A one-dimensional cluster A₃B₂ with contact forces

The real line holds three bosons A of mass 1 and two bosons B of mass 1. H = Σpᵢ²/2mᵢ + Σgᵢⱼδ(xᵢ − xⱼ) over ten pairs (ħ = 1), where g(AA) = −3, g(AB) = −1 and g(BB) = 0. Is A₃B₂ stable, and where is the bottom E of its spectrum?

Decimal bounds, including those on the margin of stability, are rounded outwards (lower ones down, upper ones up). Percentages come from the printed bounds.

A pair of reduced mass μ has the cusp exp(−κ|x|), with κ = −μg: κ(AA) = 3 × 1/2 = 3/2, κ(AB) = 1 × 1/2 = 1/2 and κ(BB) = 0 × 1/2 = 0. So A₂ is bound at −½ × 3/2 × 3 = −9/4 and AB is bound at −½ × 1/2 × 1 = −1/4.

Hall–Post: the internal kinetic energy is the sum of the pairs' relative ones with weights (mᵢ + mⱼ)/5, and each weight divides that pair's energy. That gives E ≥ −3 × (9/4)/(2/5) − 6 × (1/4)/(2/5) = −165/8 = −20.6250.

Barta: E is at least the least Hψ/ψ of any positive ψ. The product ψ of the ten cusps cancels every δ, and decays in each gap at the rate a = Σκ of the pairs spanning it. With vᵢ = −∂ᵢ ln ψ/mᵢ, the six orderings up to reflection have
ordering | a | v | Hψ/ψ = −Σ½mv² | probability
AAABB | 4, 5, 3, 3/2 | −4, −1, 2, 3/2, 3/2 | −8 − 1/2 − 2 − 9/8 − 9/8 = −51/4 | 162/613
AABAB | 4, 5, 9/2, 3/2 | −4, −1, 1/2, 3, 3/2 | −8 − 1/2 − 1/8 − 9/2 − 9/8 = −57/4 | 108/613
AABBA | 4, 5, 9/2, 4 | −4, −1, 1/2, 1/2, 4 | −8 − 1/2 − 1/8 − 1/8 − 8 = −67/4 | 81/1226
ABAAB | 4, 9/2, 9/2, 3/2 | −4, −1/2, 0, 3, 3/2 | −8 − 1/8 − 9/2 − 9/8 = −55/4 | 120/613
ABABA | 4, 9/2, 9/2, 4 | −4, −1/2, 0, 1/2, 4 | −8 − 1/8 − 1/8 − 8 = −65/4 | 45/1226
BAAAB | 3/2, 9/2, 9/2, 3/2 | −3/2, −3, 0, 3, 3/2 | −9/8 − 9/2 − 9/2 − 9/8 = −45/4 | 160/613
The least value, in AABBA, proves E ≥ −67/4 = −16.7500. The probabilities go as 1/Πa, halved for ABABA and BAAAB with no separate mirror image, and averaging gives E ≤ −16197/1226 ≤ −13.2112.

The v need not be a gradient. Squaring ∂ᵢ + mᵢvᵢ proves E ≥ −max Σ½mv² whenever the separation speeds of two neighbours, before and after their exchange, add up to at least −2g: 6 for AA, 2 for AB and 0 for BB. The optimum rounds to this, with v reversed and negated in mirror images.
ordering | v | Σ½mv²
AAABB | −4.08, −1.08, 1.92, 1.63, 1.63 | 13.4065
AABAB | −3.92, −0.92, 0.37, 2.66, 1.82 | 13.36885
AABBA | −3.75, −0.75, 0.56, 0.56, 3.4 | 13.4061
ABAAB | −3.76, −0.86, −0.15, 2.85, 1.94 | 13.3929
ABABA | −3.6, −0.69, 0, 0.69, 3.6 | 13.4361
BAAAB | −2.1, −3, 0, 3, 2.1 | 13.41
In AAABB, for instance, AA has 2 × 3 = 6, AB has −0.29 + 2.29 = 2 with AABAB and BB has 2 × 0 = 0. Hence E ≥ −13.4361.

For an upper bound, let the rate in a gap depend freely on the two groups that it separates: a = 3.9 for A–A₂B₂, 1.8 for B–A₃B, 5 for A₂–AB₂, 4.7 for AB–A₂B and 3.3 for B₂–A₃.
ordering | probability, rounded to sum to 1 | v | Σ½mv² | contacts Σga
AAABB | 0.2663 | −3.9, −1.1, 1.7, 1.5, 1.8 | 12.40 | −11.7 − 15 − 3.3 = −30
AABAB | 0.1870 | −3.9, −1.1, 0.3, 2.9, 1.8 | 14.08 | −11.7 − 5 − 4.7 − 1.8 = −23.2
AABBA | 0.0863 | −3.9, −1.1, 0.3, 0.8, 3.9 | 16.18 | −11.7 − 5 − 3.9 = −20.6
ABAAB | 0.1990 | −3.9, −0.8, 0, 2.9, 1.8 | 13.75 | −3.9 − 4.7 − 14.1 − 1.8 = −24.5
ABABA | 0.0459 | −3.9, −0.8, 0, 0.8, 3.9 | 15.85 | −3.9 − 4.7 − 4.7 − 3.9 = −17.2
BAAAB | 0.2155 | −1.8, −2.9, 0, 2.9, 1.8 | 11.65 | −1.8 − 14.1 − 14.1 − 1.8 = −31.8
The unrounded entries give E ≤ −13.3175, and sums of 3, 8 and 24 such functions, with identical particles told apart and then symmetrized, give −13.3325, −13.3498 and −13.3522 (4.0 s).

Against E ≤ −13.3522, relative gaps are 54% for Hall–Post, 25% for Barta and 0.35% for the unrounded v, whose bound is −13.3987 (20 ms). Uncertified, the optimum's multipliers (and the trial state) give probability 0.266 (0.265) to AAABB, 0.202 (0.201) to ABAAB and 0.181 (0.201) to BAAAB, the trial state's three likeliest orderings, while ⟨δ⟩ is 2.14 (2.13) for AA, 1.26 (1.25) for AB and 0.84 (0.88) for BB.

The same bound on the fragments gives thresholds of at least −11.1600 for B + A₃B, −9 for B₂ + A₃, at least −4.2483 for A + A₂B₂, at least −3.4698 for AB + A₂B and at least −2.7859 for A₂ + AB₂. So A₃B₂ is stable, by at least 2.1922, or about 16% of |E|.